Two electrons in an elliptic quantum dot in a magnetic field

Two electrons in a trap with frequencies 1 and 1.5, and a magnetic field of cyclotron frequency 0.5, have the relative Hamiltonian H = p² + ¼[1.0625x² + 2.3125y²] − 0.25L + λ/r on ℝ², in oscillator units, with λ = 4 and L the angular momentum. E₁ ≤ E₂ ≤ … are its singlet levels that are even under inversion.

Bounds, including ρ, are rounded outwards (lower ones down, upper ones up), and the starting bound on E₈ is lowered by a further 0.001. Gaps come from the printed numbers.

At λ = 0 the modes have frequencies ½[√(2.5² + 0.5²) ∓ √(0.5² + 0.5²)], so the levels 0.9212(i + ½) + 1.6283(j + ½), with i + j even, begin with 1.2748 at (0, 0), 3.1172 at (2, 0), 3.8243 at (1, 1), 4.5314 at (0, 2), 4.9596 at (4, 0), 5.6667 at (3, 1), 6.3738 at (2, 2) and 6.8020 at (6, 0). The tangent 4/r ≥ 6/2.05 − 2r²/2.05³ takes 0.9286 off each squared trap frequency, leaving modes 0.2441 and 1.2583. So E₁ ≥ 3.678 from 2.9268 + 0.5 × 0.2441 + 0.5 × 1.2583 and E₂ ≥ 4.166 from 2.9268 + 2.5 × 0.2441 + 0.5 × 1.2583.

Trial functions are rᵏ exp(ilθ) exp(−0.325r²), with θ the angle from the x axis and |l| ≤ k ≤ D, where the two lowest powers of l = 0 enter only as 1 + λr to keep ⟨H²⟩ finite. H sends rᵏ to (l² − k²)rᵏ⁻² + λrᵏ⁻¹ + (1.3k + 1.3 − 0.25l)rᵏ + (0.155625 − 0.3125 cos²θ)rᵏ⁺², and between l = −2, 0 and 2, cos²θ has diagonal 1/2, 1/2, 1/2 and couplings 1/4 and 1/4.

Levels rise with λ, and if Eₙ₊₁ ≥ ρ, a state with mean η < ρ and variance σ² proves Eₙ ≥ η − σ²/(ρ − η). So start from E₈ ≥ 6.8, and raise λ while the Ritz value of E₇ (D = 28) stays under that.
λ | Ritz values just below η | η − σ²/(ρ − η) | from here on
0.8 | 4.40, 5.06, 5.33, 6.13 | 6.7496 − (3.9×10⁻¹⁹)/(6.8 − 6.7496) | E₇ ≥ 6.749
1.8 | 4.16, 5.00, 5.62, 5.81 | 6.6956 − (1.3×10⁻¹⁷)/(6.749 − 6.6956) | E₆ ≥ 6.695
3.5 | 4.13, 5.05, 5.88, 6.36 | 6.6597 − (2.9×10⁻¹⁷)/(6.695 − 6.6597) | E₅ ≥ 6.659
4 | 4.40, 5.30, 6.12 | 6.5602 − (9.1×10⁻¹⁷)/(6.659 − 6.5602) | E₄ ≥ 6.56

At λ = 4, take ρ = 6.56. On the lowest three Ritz vectors, each negative eigenvalue μ of H − ρ against (H − ρ)² gives one of Lehmann's lower bounds ρ + 1/μ, from E₃ down. E₁'s gap is relative to its Coulomb shift 3.13.
D | functions | E₃ | E₂ | E₁ | σ² for E₁ | gap | time
4 | 12 | [5.75, 6.17] | [5.233, 5.333] | [4.389, 4.406] | 0.027 | 0.54% | 9 ms
6 | 24 | [6.083, 6.123] | [5.2903, 5.3000] | [4.39973, 4.40039] | 0.0014 | 0.021% | 10 ms
8 | 40 | [6.1177, 6.1203] | [5.29698, 5.29759] | [4.400150, 4.400175] | 5.2×10⁻⁵ | 0.00080% | 20 ms
12 | 84 | [6.1200575, 6.1200628] | [5.2974731, 5.2974743] | [4.400167996, 4.400168021] | 5.3×10⁻⁸ | 8.0×10⁻⁷% | 40 ms
Neither 3.1172 nor 4.166 could have served as Temple's ρ for E₁. E₁'s trial state has weights 0.0007, 0.0371, 0.7705, 0.1808, 0.0105, 0.0004 in l = −4, −2, 0, 2, 4, 6, and under 0.0001 in each other l.